A ±J spin glass on the checkerboard lattice, repeating every 18 sites

The infinite checkerboard lattice consists of the integer points (x, y) with x + y odd, with metric R² = x² + y². Only symmetries that also keep the grid of points with x and y both even count. Spins σ = ±1 have H = −Σ J σσ′, with bonds on the pairs at R² = 2 and those at 4 with a grid point at their midpoint. The couplings have periods (6,0) and (0,6). A cell's sites are a (1,0), b (3,0), c (5,0), d (0,1), e (2,1), f (4,1), g (1,2), h (3,2), i (5,2), j (0,3), k (2,3), l (4,3), m (1,4), n (3,4), o (5,4), p (0,5), q (2,5), r (4,5). Two letters name a bond, which may cross into the next cell. Unless listed, J = 1.

Sample 1: J = −1 on ae, be, cr, fr, gi, jp, lo, nr, op.
Sample 2: J = −1 on ab, ac, aq, be, cd, di, dp, fi, gk, hi, jm, ln.
Sample 3: J = −1 on ac, ae, aq, br, cd, fh, fl, gi, hl, ij, il, mn, no, nr, op.
Sample 4: J = −1 on ac, ae, bq, cd, cp, hk, km, kq, mo, nq.

Bound each sample's ground-state energy per cell, E₀, over all configurations of the infinite lattice.

Per cell, E = −S + 2W, where S is the sum of the strengths |J|, and W is that sum over the broken (positive) terms. A loop with a negative product of J is frustrated: it must break a bond. If such loops are weighted so that those through each term add to at most its strength, their total weight is at most W. Those tried here repeat no letter, and loops must close in the infinite lattice.

Sample 1 has S = 54. Its shortest candidates have 3 terms (aeq, bcr, beq, bfr, dgi, gij, jmp, lno, lnr, lor, mop, nor), and the best weights give W ≥ 6. Breaking br, eq, gi, ln, mp, or in every cell would pay for these, but gives adge no break. Allowing up to 4, 5, 6, 7 terms (24, 56, 200, 668 candidates) gives 7, 8, 17/2, 9.
The certificate puts weight 1 on bcr, gij, jmp, lnr, adge, apomq, diloj, bekhlf, ehfronq. So E₀ ≥ −54 + 2·9 = −36.
Setting σ = +1 on the whole cell breaks ae, be, cr, fr, gi, jp, lo, nr, op, so W = 9 and E₀ = −36. The shortest loops proved 67% of W. A ground state can break terms with spare strength only at zero density, and here these are ab, ac, bq, cd, cf, cp, dp, fi, gh, gk, hi, km, kn, kq, mn.

Sample 2 has S = 54. Its shortest candidates have 3 terms (acp, adp, aeq, beq, dgi, dij, egk, fil, ghk, hil, jmo, jmp, lno, lnr), and the best weights give W ≥ 7. Breaking ap, di, eq, gk, il, jm, ln in every cell would pay for these, but gives behf no break. Allowing up to 4, 5 terms (32, 68 candidates) gives 8, 9.
The certificate puts weight 1 on aeq, acp, dgi, egk, fil, jmp, lnr, behf, hijol. So E₀ ≥ −54 + 2·9 = −36.
Setting σ = −1 only on b, c, f, and reversing all spins with each step of (0,6), breaks ap, di, eq, fh, fl, gk, hi, jm, ln, so W = 9 and E₀ = −36. The shortest loops proved 78% of W. Strength is spare on ab, ad, bc, bq, br, cd, cf, cr, dj, dp, fr, gh, gj, hk, km, kn, kq, mn, mo, mq, no, nq, op, or.

Sample 3 has S = 54. Its shortest candidates have 3 terms (abe, abq, acp, bcr, bfr, cdp, dgi, dij, fhi, fhl, jop, kmn, lno, lnr, mnq, mop), and the best weights give W ≥ 8. Breaking ab, br, cp, di, fh, ln, mn, op in every cell would pay for these, but gives adge no break. Allowing up to 4, 5 terms (38, 72 candidates) gives 9, 10.
The certificate puts weight 1 on abe, bcr, cdp, dij, fhl, jop, kmn, lno, apmq, bfrnq. So E₀ ≥ −54 + 2·10 = −34.
Setting σ = +1 only on l, o, r, and reversing all spins with each step of (6,0), breaks ae, aq, cp, cr, di, fh, fr, ln, mn, op, so W = 10 and E₀ = −34. The shortest loops proved 80% of W. Strength is spare on ac, ad, cf, dg, eg, eh, ek, eq, fi, gh, gi, gj, gk, hi, hk, il, jm, kq, lr, mo, or.

Sample 4 has S = 54. Its shortest candidates have 3 terms (abe, abq, aeq, beq, ehk, ghk, jmo, kmn, mnq, mop), and the best weights give W ≥ 5. Breaking ab, eq, hk, mn, mo in every cell would pay for these, but gives adge no break. Allowing up to 4, 5, 6 terms (21, 63, 231 candidates) gives 8, 28/3, 10.
The certificate puts weight 1 on beq, ehk, jmo, adge, knmq, abrnq, acrop, gjpmk, bcdihf, cfijdp. So E₀ ≥ −54 + 2·10 = −34.
Setting σ = +1 on the whole cell breaks ac, ae, bq, cd, cp, hk, km, kq, mo, nq, so W = 10 and E₀ = −34. The shortest loops proved 50% of W. Strength is spare on fl, fr, gh, gi, hl, il, ln, lo, lr, no.

All this took 0.7 s, with the cell's loops already listed.